Which orbitals give the best lower bound from a few operators: 6 electrons in 5 orbitals of cis-diazene

cis-diazene (H₂N₂, SMILES [H]/N=N\[H], with its heavy atoms numbered from the left). Bond lengths in Å: N2–N3 1.20; N3–H4 1.04. We keep 6 electrons in 5 localized RHF/cc-pVDZ orbitals, and freeze the other 10. Filled in the mean field: 1 = σ(N3–H4), 2 = sp(N3), 3 = π(N2–N3). Empty: 4 = π*(N2–N3), 5 = σ*(N3–H4).

Let a_p and b_p remove an up and a down electron from orbital p, and E_pq = a_p†a_q + b_p†b_q. Then H = Σ h_pq E_pq + ½ Σ (pq|rs) (E_pq E_rs − δ_qr E_ps) is defined by these rounded integrals, with h_pq = h_qp and (pq|rs) = (qp|rs) = (rs|pq). Any others are set to zero. That can drop small repulsion integrals. With that and the rounding, this H is only a model of the active space. Energies are in millihartree.
h11 = −3460, h22 = −3286, h33 = −2824, h44 = −2577, h55 = −2412, h12 = −204, h15 = −504, h25 = −22, h34 = 508
(11|11) = 772, (11|22) = 518, (11|33) = 436, (11|44) = 459, (11|55) = 673, (22|22) = 778, (22|33) = 473, (22|44) = 510, (22|55) = 502, (33|33) = 537, (33|44) = 548, (33|55) = 409, (44|44) = 589, (44|55) = 433, (55|55) = 649
(12|12) = 29, (13|13) = 22, (14|14) = 27, (15|15) = 169, (23|23) = 32, (24|24) = 48, (25|25) = 34, (34|34) = 171, (35|35) = 12, (45|45) = 17
(11|12) = 25, (11|15) = 58, (11|25) = 41, (11|34) = −131, (22|12) = 29, (22|15) = 144, (22|25) = −13, (22|34) = −153, (33|15) = 97, (33|25) = −13, (44|12) = 9, (44|15) = 113, (44|25) = −6, (55|12) = 14, (55|15) = 25, (55|25) = 31, (55|34) = −116
(12|15) = 16, (12|25) = 24, (12|34) = −18, (13|14) = −23, (13|23) = 11, (13|24) = −16, (13|35) = 13, (13|45) = −16, (14|23) = −15, (14|24) = 20, (14|35) = −14, (14|45) = 19, (15|25) = −10, (15|34) = −51, (23|24) = −37, (23|35) = 5, (23|45) = −9, (24|35) = −8, (24|45) = 12, (25|34) = −9, (35|45) = −13

E₀ is the lowest energy of this finite-basis H for 6 electrons with total spin 0. ⟨H⟩ is linear in the moments γ_pq = ⟨E_pq⟩ and Γ(pq|rs) = ⟨E_pq E_rs⟩ − δ_qr γ_ps, the spin-free one- and two-electron reduced density matrices (RDMs). As H is real, we can take the state to be real, with γ_pq = γ_qp and Γ(pq|rs) = Γ(rs|pq) = Γ(qp|sr). Minimizing ⟨H⟩ over all values of the moments that meet a chosen set of necessary conditions is a semidefinite program, and gives a lower bound (the variational 2-RDM method, or bootstrap).

Our operators are the excitations E_pq, the triplet excitations M_pq = √6 b_p†a_q, the singlet pairs S_pq = b_q a_p + b_p a_q, the triplet pairs T_pq = √6 a_q a_p, the hole pairs S† and T†, and c_p = √2 a_p and c†. The square roots only clear fractions. Averaging a state over all directions of its spin leaves γ and Γ unchanged, so we always do so, for trial states too. Then γ and Γ determine the averages of our operators' products. Normal ordering gives
⟨E_pq†E_rs⟩ = δ_pr γ_qs + Γ(qp|rs)
⟨M_pq†M_rs⟩ = 3δ_pr γ_qs − Γ(qp|rs) − 2Γ(qs|rp)

The N-representability conditions that we impose are:
- Sum rules, two for the number of electrons and one for the total spin: Σ γ_pp = 6, Σ_r Γ(pq|rr) = 5γ_pq and Σ_r Γ(pr|rq) = −γ_pq.
- Box bounds: 0 ≤ γ_pp ≤ 2, 0 ≤ Γ(pp|qq) ≤ 4, and any other γ is within ±1 and Γ within ±2.
- ⟨A†A⟩ ≥ 0 for each single operator A above.
- The square O†O has ⟨O†O⟩ ≥ 0 for every real combination O of the operators in a chosen basis, so that their moment matrix ⟨A†B⟩ is positive semidefinite. It has a block for each type of operator, and the constant 1 counts as type E. Complete blocks give the P (S, T), Q (S†, T†) and G (E, M) conditions.

This H is small enough to diagonalize, so we do that first. To make a trial state, we take the main kets of the exact lowest state, and optimize and round their amplitudes. This trial state, which we don't normalize, gives an upper bound. In its kets, pq creates the singlet pair a_p†b_q† + a_q†b_p†, and pp creates a_p†b_p†.
ψ = 100|11 22 33⟩ − 21|11 22 44⟩ − 9|22 33 55⟩ − 4|11 33 44⟩ − 2|11 33 55⟩ − 2|12 33 55⟩ − 2|13 22 45⟩ + 2|22 44 55⟩ + |15 22 34⟩ − |22 33 44⟩
Its energy is U ≈ −11570.379, and its correlation energy, counted from its first ket, is 59. The orbitals hold 1.98, 2.00, 1.91, 0.09 and 0.02 electrons. By the gap we mean U minus the lower bound, and by a gain or loss a rise or fall of the lower bound. We also solve with complete blocks beforehand, and use that bound and E₀ to judge our progress and decide when to stop.

We start with these operators in the basis:
Complete blocks: S, S†, T, T†
The bound is then −11617.8.

A complete block is the same condition in any orbitals, but a few operators are not, and nor are the box bounds. We add up to 18 operators in these orbitals, and then start again in delocalized orbitals that span the same space. To set that budget, we made a first run in each set of orbitals, not shown here. Each could go past 16 operators while its gap was still large, but had to stop once it had 28 or more. They added 21 and 18 respectively. We took the smallest number, but at least 16. At each step we look for single operators or small groups that would rule out the current minimizer, and shortlist them, mainly by cheap estimates that use ψ. We try each candidate by solving again, and keep the one that raises the bound most per operator. Those that we show or work through are picked afterwards: the winner, and a sample that favours large gains and violations. Choices are made before rounding, and ties or very near ties are broken arbitrarily. Gains, losses and computed bounds follow from the rounded gaps, so a very small gain or loss shows as zero. Moments, matrix entries, weights and other diagnostics are each rounded from unrounded values, so they can disagree in the last digits, or show as zero when small. Numbers are computed in floating point unless they are called proved. Proved bounds are rounded outwards, and the windows between them come from the printed numbers, as do percentages. By the minimizer we mean the optimal moments, taken near their analytic centre if they aren't unique.

The dual solution is a certificate: it writes ⟨H⟩ as the bound plus nonnegative terms, such as weighted squares. A term's slack is its value in ψ, so the slacks add up to the gap and show where the bound, or ψ, falls short. In a tight certificate, an operator's square can therefore have a large weight only if the operator nearly annihilates ψ. A certificate's split into squares isn't unique, so squares that we quote in different places can come from different splits. In tables, O combines the new operators, and perhaps some already in the basis, so that its square has a negative average at the minimizer.

Step 1. The gap is 47.4. We try 22 candidates, and show 6.
Slack in each block or other part of the certificate, leaving out any that rounds to zero: single operators 1.5, S 8.2, S† 11.8, T† 25.9.
add | O | ⟨O†O⟩ | in ψ | gain
E15, E34, E43 | E15 − 0.6 E34 − 0.4 E43 | −0.38 | 0.13 | 27.9
E15, E43 | E15 − 0.3 E43 | −0.19 | 0.15 | 17.0
E15, E43, E51 | E15 − 0.3 E43 + 0.2 E51 | −0.26 | 0.16 | 29.1
M13, M31 | M13 + 0.4 M31 | −0.015 | 0.080 | 0.1
M14, M24, M53 | M14 + 0.6 M24 + 0.2 M53 | −0.019 | 0.17 | 0.5
M24, M35, M41 | M35 − 0.7 M24 + 0.2 M41 | −0.028 | 0.17 | 0.3
We keep E15, E43 and E51. To see why E15 and E51 go together, note that E15|22 33 55⟩ = E51|11 22 33⟩. These kets have amplitudes −9 and 100 in ψ, so they cancel in E15 + 0.09 E51. Its square averages to 0.0038 in ψ, against 0.020 for E15 alone. The new certificate has E51 in the square of E15 + 0.12 E51 − 0.09 E43, with weight 389, and its cross terms with E51 supply 95 of the coefficient 169 of Γ(15|15) in ⟨H⟩.

Step 2. The gap is 18.34. We try 22 candidates, and show 7.
Slack by part: single operators 0.4, E 3.3, S 3.3, S† 4.5, T† 6.8.
Terms with most slack, taking at most one from each block: the square of T14† + 0.6 T35† + 0.18 T13† − 0.07 T24† + … with weight 27 has 5.6; the square of E15 + 0.12 E51 − 0.09 E43 with weight 389 has 3.3; the square of S35 − 0.81 S45 − 0.44 S14 + 0.12 S13 + … with weight 53 has 2.2.
add | O | ⟨O†O⟩ | in ψ | gain
E22 | E15 + 0.12 E51 − 0.1 E43 + 0.03 E22 | −0.0044 | 0.013 | 0.36
E34 | E34 − 0.9 E15 + 0.3 E43 | −0.21 | 0.034 | 9.11
E44 | E15 + 0.2 E44 − 0.1 E43 + 0.1 E51 | −0.0076 | 0.015 | 0.91
E52 | E15 + 0.12 E51 − 0.1 E43 − 0.05 E52 | −0.0038 | 0.011 | 0.99
M15, M34, M43 | M34 − 0.6 M15 − 0.3 M43 | −0.069 | 0.067 | 0.91
M21, M33 | M33 + 0.6 M21 | −0.0085 | 0.012 | 0.16
M33, M55 | M33 − M55 | −0.055 | 0.011 | 0.74
We keep E34, which moves an electron from π*(N2–N3) to π(N2–N3). Note that E34|11 22 44⟩ = E43|11 22 33⟩. These kets have amplitudes −21 and 100 in ψ, so they cancel in E34 + 0.21 E43. Its square averages to 0.0033 in ψ, against 0.087 for E34 alone. The new certificate has E34 in the square of E34 + 0.22 E43 − 0.17 E15 − 0.07 E51, with weight 214, and its cross terms with E34 supply 96 of the coefficient 171 of Γ(34|34) in ⟨H⟩.

Step 3. The gap is 9.23. We try 22 candidates, and show 9.
Terms with most slack: the square of S13† − 0.94 S14† + 0.64 S23† − 0.51 S24† + … with weight 59 has 1.4; the square of S45 − 0.84 S35 + 0.2 S14 − 0.13 S13 + … with weight 44 has 1.2.
add | O | ⟨O†O⟩ | in ψ | gain
E11, E25, E33 | E15 − 0.4 E25 + 0.3 E11 − 0.3 E33 + 0.1 E51 | −0.021 | 0.022 | 1.48
E11, E33 | E15 + 0.3 E11 − 0.3 E33 + 0.1 E51 | −0.017 | 0.022 | 0.99
E25 | E25 − 0.8 E34 − 0.2 E43 | −0.023 | 0.0032 | 0.44
E31, E35 | E35 + 0.5 E31 | −0.018 | 0.023 | 0.26
E31, E35, E41 | E35 + 0.5 E31 − 0.1 E41 | −0.022 | 0.038 | 0.40
E44 | E15 + 0.3 E44 + 0.1 E51 | −0.0089 | 0.020 | 0.64
M15, M33, M51 | M15 − M33 − 0.1 M51 | −0.057 | 0.013 | 0.28
M15, M44, M51 | M44 + 0.9 M15 − 0.1 M51 | −0.044 | 0.014 | 0.21
M44, M55 | M55 + 0.7 M44 | −0.019 | 0.0023 | 0.51
We keep E44, which counts the electrons in π*(N2–N3).

Step 4. The gap is 8.59. We try 22 candidates, and show 10.
Slack by part: single operators 0.3, E 0.9, S 2.4, S† 3.7, T† 1.3.
(a) The minimizer has Γ(15|43) = −0.033 (−0.023 in ψ; coefficient −102 in ⟨H⟩, counting every term with this moment) and Γ(25|34) = 0.06 (0.00 in ψ; coefficient −18 in ⟨H⟩). For A = E34, B = E15, C = E43 and D = E52,
⟨A†A⟩ = γ44 + Γ(34|43) = 0.0905
⟨A†B⟩ = Γ(15|43) = −0.0334, ⟨B†B⟩ = γ55 + Γ(15|51) = 0.028
⟨A†C⟩ = Γ(34|34) = −0.4024, ⟨B†C⟩ = Γ(15|34) = 0.108, ⟨C†C⟩ = γ33 + Γ(34|43) = 1.903
⟨A†D⟩ = Γ(25|34) = 0.062, ⟨B†D⟩ = Γ(15|25) = 0.058, ⟨C†D⟩ = Γ(25|43) = 0.00, ⟨D†D⟩ = γ22 + Γ(25|52) = 1.96
So O = A + 0.5B + 0.2C − 0.05D has ⟨O†O⟩ = −0.0033, against 0.0042 in ψ.
Adding E52 gains 0.49.
(b) The minimizer has Γ(44|55) = 0.033 (0.004 in ψ), Γ(55|55) = 0.028 (0.018 in ψ), γ44 = 0.098, γ55 = 0.028, Γ(44|44) = 0.094 and Γ(45|54) = −0.002. For O = M55 + 0.8 M44,
⟨O†O⟩ = [3γ55 − 3Γ(55|55)] + 0.64[3γ44 − 3Γ(44|44)] − 1.6[Γ(44|55) + 2Γ(45|54)] = 0.000 + 0.008 − 0.046 = −0.038, against 0.0021 in ψ.
Adding M44 and M55 gains 0.68.
(c) The minimizer has Γ(55|55) = 0.028 (0.018 in ψ) and Γ(25|52) = −0.026 (−0.019 in ψ; coefficient 34 in ⟨H⟩). For A = M55 and B = M22,
⟨A†A⟩ = 3γ55 − 3Γ(55|55) = 0
⟨A†B⟩ = −Γ(22|55) − 2Γ(25|52) = 0.0064, ⟨B†B⟩ = 3γ22 − 3Γ(22|22) = 0.001
So O = A − 0.9B has ⟨O†O⟩ = −0.011, against 0.010 in ψ.
Adding M22 and M55 gains 0.18.
Gains from other candidates: the constant → 0.14; E22 → 0.17; E25 → 0.46; E31, E35 and E45 → 0.10; M11 and M33 → 0.24; M15, M43 and M51 → 0.05; M34, M43 and M51 → 0.10.
We keep E52, which moves an electron from sp(N3) to σ*(N3–H4).

Steps 5 to 7, showing only what we keep:
step | gap | add | O | ⟨O†O⟩ | in ψ | gain
5 | 8.10 | E25 | E25 − 0.6 E15 − 0.1 E51 + 0.05 E52 | −0.0092 | 0.0034 | 0.71
6 | 7.39 | E21 | E21 − E25 − 0.03 E52 | −0.0056 | 0.0063 | 0.28
7 | 7.11 | E11 | E15 − E34 − 0.26 E43 + 0.15 E51 + 0.04 E11 | −0.0051 | 0.0093 | 0.20

Step 8. The gap is 6.91. We try 29 candidates, and show 5.
The off-diagonal moments that lower the minimizer's energy most, relative to ψ, are Γ(15|22) = −0.020 (0.000 in ψ; coefficient 288 in ⟨H⟩), Γ(15|15) = −0.210 (−0.178 in ψ; coefficient 169 in ⟨H⟩), Γ(14|35) = 0.10 (0.02 in ψ; coefficient −28 in ⟨H⟩) and Γ(15|33) = −0.011 (0.000 in ψ; coefficient 194 in ⟨H⟩).
Gains from some candidates: E12 → 0.14; E23, E31 and E45 → 0.00; M11 and M33 → 0.09; M33 and M55 → 0.12; M44 and M55 → 0.10.
A larger group can help where its members can't. So when progress is slow, we may also add many of a block's operators at once, and repeatedly drop those that the certificate needs least. Of the groups along the way that are small enough for one step (never over 14) and keep over 15% of the gain that the pruning starts with, we take the one that gains most per operator. Blocks that are hardly violated or lack fewer than four operators are left out. A dash means that the operators added gain too little to be worth pruning, or that pruning left no such group.
block | lowest eigenvalue if complete | missing operators | gain from all | group left by pruning | its gain | per operator
E | −0.011 | 17 | 1.29 | 1, E55 | 0.37 | 0.19
M | −0.057 | 25 | 1.50 | M12, M21, M44, M55 | 0.69 | 0.17
We keep the constant and E55.

Step 9. The gap is 6.54. We try 27 candidates, and show 4.
Terms with most slack: the square of S14† − 0.73 S13† + 0.58 S24† − 0.29 S23† + … with weight 83 has 1.3; the square of S35 − 0.98 S45 − 0.15 S14 + 0.11 S13 + … with weight 26 has 0.7; the square of T34† + 0.61 T15† − 0.09 T25† + 0.07 T12† with weight 120 has 0.6.
Gains from some candidates: E12 → 0.13; E14 and E53 → 0.00; M11 and M33 → 0.09; M15, M43 and M51 → 0.44.
We again try pruning whole blocks.
block | lowest eigenvalue if complete | missing operators | gain from all | group left by pruning | its gain | per operator
E | −0.013 | 15 | 0.92 | E14, E31, E33, E35, E41, E45 | 0.20 | 0.033
M | −0.067 | 25 | 1.79 | M12, M21, M44, M55 | 0.59 | 0.15
We keep M12, M21, M44 and M55.

Steps 10 to 12, showing only what we keep:
step | gap | add | O | ⟨O†O⟩ | in ψ | gain
10 | 5.95 | E22 | E15 − 0.95 E34 + 0.32 E22 − 0.25 E43 + 0.14 E51 − 0.63 | −0.0016 | 0.0032 | 0.19
11 | 5.76 | M11 | M11 + 0.9 M55 − 0.8 M44 | −0.015 | 0.022 | 0.23
12 | 5.53 | M22 | M22 + 0.4 M21 + 0.3 M12 | −0.0036 | 0.0019 | 0.12

At step 7 we also tried adding many operators at once and pruning them, but got no better small group. With 18 operators added, the bound is −11575.79 and the gap is 5.41.

The sum-of-squares certificate for the conditions that we chose, rounded to rational numbers and verified in exact arithmetic, proves E₀ ≥ −11575.79. These are some of its main squares:
weight | operator | slack
379 | E15 − 0.2 E25 − 0.18 E55 − 0.17 E11 + … | 0.4
183 | E34 − 0.42 E11 − 0.41 E55 + 1.24 + … | 0.2
32 | S44 + 0.34 S34 + 0.24 S15 + 0.21 S33 + … | 0.2
The sum E11 + E55 counts the electrons in σ(N3–H4) and σ*(N3–H4) together, and that number fluctuates much less than its parts: its variance is 0.0026 in ψ, against 0.039 for E55 alone.
The sum E11 + E55 counts the electrons in σ(N3–H4) and σ*(N3–H4) together, and that number fluctuates much less than its parts: its variance is 0.0026 in ψ, against 0.036 for E11 alone.
Note that S44|11 22 44⟩ = S33|11 22 33⟩. These kets have amplitudes −21 and 100 in ψ, so they cancel in S44 + 0.21 S33. Its square averages to 0.0069 in ψ, against 0.17 for S44 alone.

With the trial state, we have proved −11575.79 ≤ E₀ ≤ −11570.37, a window of 5.42, or 9.2% of ψ's correlation energy. Our earlier diagonalization gave E₀ ≈ −11571.02, so the lower bound is off by 4.77 and the upper by 0.65.

Now take delocalized orbitals. In terms of the first set of orbitals χ, they are:
1 = σ(N3–H4) + sp(N3) ≈ 0.89χ1 + 0.45χ2
2 = π(N2–N3) ≈ χ3
3 = σ(N3–H4) − sp(N3) ≈ 0.45χ1 − 0.89χ2
4 = π*(N2–N3) ≈ χ4
5 = σ*(N3–H4) ≈ χ5
The integrals are rounded afresh, so E₀ may change a little:
h11 = −3589, h22 = −2824, h33 = −3158, h44 = −2577, h55 = −2412, h13 = 52, h15 = −460, h24 = 508, h35 = −207
(11|11) = 750, (11|22) = 442, (11|33) = 584, (11|44) = 477, (11|55) = 650, (22|22) = 537, (22|33) = 466, (22|44) = 548, (22|55) = 409, (33|33) = 668, (33|44) = 493, (33|55) = 525, (44|44) = 589, (44|55) = 433, (55|55) = 649
(12|12) = 33, (13|13) = 95, (14|14) = 47, (15|15) = 133, (23|23) = 21, (24|24) = 171, (25|25) = 12, (34|34) = 27, (35|35) = 69, (45|45) = 17
(11|13) = 30, (11|15) = 101, (11|24) = −150, (11|35) = −4, (22|13) = −14, (22|15) = 81, (22|35) = 55, (33|13) = −65, (33|15) = 92, (33|24) = −134, (33|35) = 69, (44|13) = −26, (44|15) = 98, (44|35) = 56, (55|13) = 60, (55|15) = 37, (55|24) = −116, (55|35) = −17
(12|14) = −38, (12|23) = −11, (12|25) = 14, (12|34) = 15, (12|45) = −18, (13|15) = −36, (13|24) = 20, (13|35) = −27, (14|23) = 14, (14|25) = −17, (14|34) = −20, (14|45) = 22, (15|24) = −50, (15|35) = 60, (23|34) = −22, (24|35) = −15, (25|45) = −13, (34|45) = −3

As before, we first diagonalize H, solve with complete blocks, and make a trial state:
ψ = 200|11 22 33⟩ − 42|11 33 44⟩ − 13|22 33 55⟩ − 10|11 22 55⟩ + 8|13 22 55⟩ − 5|11 22 44⟩ − 4|12 33 45⟩ − 4|22 33 44⟩ − 3|13 22 44⟩ + 3|33 44 55⟩ + 2|11 44 55⟩ − 2|13 44 55⟩ + 2|15 24 33⟩ + |11 24 35⟩
Its energy is U ≈ −11576.168, and its correlation energy, counted from its first ket, is 59. The orbitals hold 1.98, 1.91, 1.99, 0.09 and 0.02 electrons, each rounded separately.

With the same starting basis, the bound is −11622.5.

Steps 1 to 6, showing only what we keep:
step | gap | add | O | ⟨O†O⟩ | in ψ | gain
1 | 46.3 | E15, E24, E42 | E15 − 0.6 E24 − 0.4 E42 | −0.32 | 0.12 | 23.1
2 | 23.18 | E51 | E24 + 0.2 E42 − 0.1 E51 | −0.026 | 0.0088 | 6.52
3 | 16.66 | E53 | E24 + 0.2 E42 − 0.2 E53 | −0.047 | 0.075 | 5.67
4 | 10.99 | E35 | E35 − 0.7 E24 − 0.2 E42 + 0.1 E53 | −0.048 | 0.016 | 3.12
5 | 7.87 | E44 | E35 + 0.9 E15 + 0.4 E44 + 0.1 E51 + 0.1 E53 | −0.021 | 0.033 | 0.68
6 | 7.19 | E33 | E35 + 0.9 E15 + 0.1 E51 + 0.1 E53 − 0.06 E42 + 0.03 E33 | −0.0040 | 0.0046 | 0.24

Step 7. The gap is 6.95. We try 22 candidates, and show 6.
Terms with most slack: the square of S14† − 0.8 S12† − 0.17 S23† + 0.09 S45† + … with weight 92 has 1.5; the square of S25 − 0.98 S45 − 0.14 S14 + 0.1 S12 + … with weight 39 has 1.1.
Off the diagonal, the energy is lowered most by Γ(15|15) = −0.156 (−0.129 in ψ; coefficient 133 in ⟨H⟩), Γ(15|33) = −0.019 (0.000 in ψ; coefficient 184 in ⟨H⟩), Γ(14|25) = 0.10 (0.02 in ψ; coefficient −34 in ⟨H⟩) and Γ(14|14) = −0.08 (−0.04 in ψ; coefficient 47 in ⟨H⟩).
add | O | ⟨O†O⟩ | in ψ | gain
1 | E24 − 0.23 E33 + 0.2 E42 − 0.05 E51 + 0.46 | −0.0013 | 0.0021 | 0.27
E22 | E24 + 0.2 E42 + 0.17 E22 − 0.17 E33 + 0.16 E44 − 0.05 E51 | −0.0012 | 0.0020 | 0.28
E31 | E24 − 0.7 E31 + 0.6 E35 + 0.2 E42 | −0.0056 | 0.0084 | 0.23
M11, M22 | M22 + 0.9 M11 | −0.023 | 0.011 | 0.23
M24, M42, M51 | M24 − 0.2 M42 + 0.05 M51 | −0.0069 | 0.0069 | 0.09
M44, M55 | M55 + 0.8 M44 | −0.027 | 0.0026 | 0.24
We keep E22, which counts the electrons in π(N2–N3). The sum E22 + E44 counts the electrons in π(N2–N3) and π*(N2–N3) together, and that number fluctuates much less than its parts: its variance is 0.0056 in ψ, against 0.16 for E22 alone. The new certificate has E22 in the square of E15 + 0.78 E35 − 0.7 E24 − 0.07 E22 − 0.04 E44 + …, with weight 164.

Step 8. The gap is 6.67. We try 27 candidates, and show 6.
Gains from some candidates: E14, E25 and E41 → 0.02; M11 and M22 → 0.21; M13 and M31 → 0.20; M15, M24 and M42 → 0.01; M22 and M55 → 0.13; M44 and M55 → 0.18.
We again try pruning whole blocks.
block | lowest eigenvalue if complete | missing operators | gain from all | group left by pruning | its gain | per operator
E | −0.013 | 17 | 1.19 | 1, E11, E13, E55 | 0.36 | 0.090
M | −0.071 | 25 | 1.69 | M31, M33, M44, M55 | 0.68 | 0.17
We keep M31, M33, M44 and M55.

Step 9. The gap is 5.99. We try 22 candidates, and show 8.
Slack by part: E 0.4, M 0.5, S 1.1, S† 1.7, T† 2.3.
(a) The minimizer has Γ(44|44) = 0.093 (0.087 in ψ). For A = M44 and B = M22,
⟨A†A⟩ = 3γ44 − 3Γ(44|44) = 0.0001
⟨A†B⟩ = −Γ(22|44) − 2Γ(24|42) = −0.0032, ⟨B†B⟩ = 3γ22 − 3Γ(22|22) = 0.008
So O = A + 0.4B has ⟨O†O⟩ = −0.0012, against 0.0066 in ψ.
Adding M22 gains 0.08.
(b) The minimizer has Γ(55|55) = 0.025 (0.020 in ψ). For A = M55, B = M31, C = M33 and D = M35,
⟨A†A⟩ = 3γ55 − 3Γ(55|55) = 0.00267
⟨A†B⟩ = −Γ(13|55) − 2Γ(15|53) = −0.00448, ⟨B†B⟩ = 3γ11 − 2Γ(11|33) − Γ(13|31) = 0.0192
⟨A†C⟩ = −Γ(33|55) − 2Γ(35|53) = −0.00073, ⟨B†C⟩ = 3γ13 − 3Γ(13|33) = −0.0098, ⟨C†C⟩ = 3γ33 − 3Γ(33|33) = 0.0107
⟨A†D⟩ = −3Γ(35|55) = −0.0058, ⟨B†D⟩ = 3γ15 − Γ(13|35) − 2Γ(15|33) = 0.0019, ⟨C†D⟩ = 3γ35 − 3Γ(33|35) = −0.0007, ⟨D†D⟩ = 3γ55 − 2Γ(33|55) − Γ(35|53) = 0.028
So O = A + 0.4B + 0.4C + 0.2D has ⟨O†O⟩ = −0.00086, against 0.010 in ψ.
Adding M35 gains 0.02.
(c) The minimizer has Γ(13|13) = 0.011 (0.007 in ψ; coefficient 95 in ⟨H⟩). For A = M31 and B = M13,
⟨A†A⟩ = 3γ11 − 2Γ(11|33) − Γ(13|31) = 0.019
⟨A†B⟩ = −3Γ(13|13) = −0.0340, ⟨B†B⟩ = 3γ33 − 2Γ(11|33) − Γ(13|31) = 0.041
So O = A + 0.7B has ⟨O†O⟩ = −0.0085, against 0.0050 in ψ.
Adding M13 gains 0.40.
Gains from other candidates: the constant → 0.12; E21, E23 and E45 → 0.20; E21 and E45 → 0.14; E55 → 0.08; M24 → 0.02.
We keep M13, which moves an electron from σ(N3–H4) − sp(N3) to σ(N3–H4) + sp(N3) and flips its spin. Since M13 puts an electron into the nearly full σ(N3–H4) + sp(N3), it nearly annihilates ψ, and its square averages to only 0.035 there. The new certificate has M13 in the square of M55 + 0.89 M31 + 0.75 M44 + 0.51 M13 + 0.28 M33, with weight 45, and its cross terms with M13 supply −39 of the coefficient −130 of Γ(13|33) in ⟨H⟩.

Step 10. The gap is 5.59. We try 27 candidates, and show 8.
add | O | ⟨O†O⟩ | in ψ | gain
1 | E35 − 0.5 E15 + 0.32 E22 + 0.28 E44 + 0.03 E53 − 0.63 | −0.00046 | 0.0011 | 0.09
E12, E21, E45, E54 | E12 + 0.9 E45 − 0.5 E21 − 0.5 E54 | −0.039 | 0.025 | 0.44
E12, E21, E54 | E12 − 0.4 E54 − 0.2 E21 | −0.012 | 0.011 | 0.21
E12, E54 | E12 − 0.4 E54 | −0.0082 | 0.010 | 0.09
E31 | E24 − E35 + 0.3 E31 + 0.23 E42 − 0.08 E51 − 0.07 E53 | −0.0010 | 0.0022 | 0.02
M15, M24, M42, M51 | M24 − 0.8 M15 − 0.25 M42 + 0.1 M51 | −0.048 | 0.015 | 0.13
M24, M42, M51 | M24 − 0.2 M42 + 0.04 M51 | −0.0042 | 0.0038 | 0.12
M35, M53 | M55 + 0.8 M31 + 0.8 M35 + 0.6 M13 − 0.04 M53 | −0.0031 | 0.015 | 0.01
We keep E12, E21, E45 and E54. The new certificate has E54 in the square of E12 + 0.95 E45 − 0.38 E21 − 0.29 E54, with weight 34, and its cross terms with E54 supply −19 of the coefficient −36 of Γ(12|45) in ⟨H⟩.

At steps 6 and 10 we also tried adding many operators at once and pruning them, but got no better small group. With 18 operators added, the bound is −11581.32 and the gap is 5.15.

The sum-of-squares certificate for the conditions that we chose, rounded to rational numbers and verified in exact arithmetic, proves E₀ ≥ −11581.33. These are some of its main squares:
weight | operator | slack
202 | E15 + 0.74 E35 − 0.29 E24 − 0.12 E42 + … | 0.3
95 | S22† + 0.33 S24† + 0.21 S44† + 0.06 S15† + … | 0.04
45 | S44 + 0.71 S24 + 0.28 S15 + 0.21 S22 + … | 0.3

With the trial state, we have proved −11581.33 ≤ E₀ ≤ −11576.16, a window of 5.17, or 8.8% of ψ's correlation energy. Our earlier diagonalization gave E₀ ≈ −11576.41, so the lower bound is off by 4.92 and the upper by 0.25.

Each set of orbitals has its own trial state, and complete blocks would leave them gaps of 3.12 and 2.778. So to compare them, we give how far each gap is above that:
operators added, at most | localized orbitals | delocalized orbitals
0 | 44.3 | 43.5
4 | 6.11 | 13.88
7 | 4.27 | 4.41
11 | 3.42 | 3.89
14 | 3.42 | 2.81
18 | 2.29 | 2.37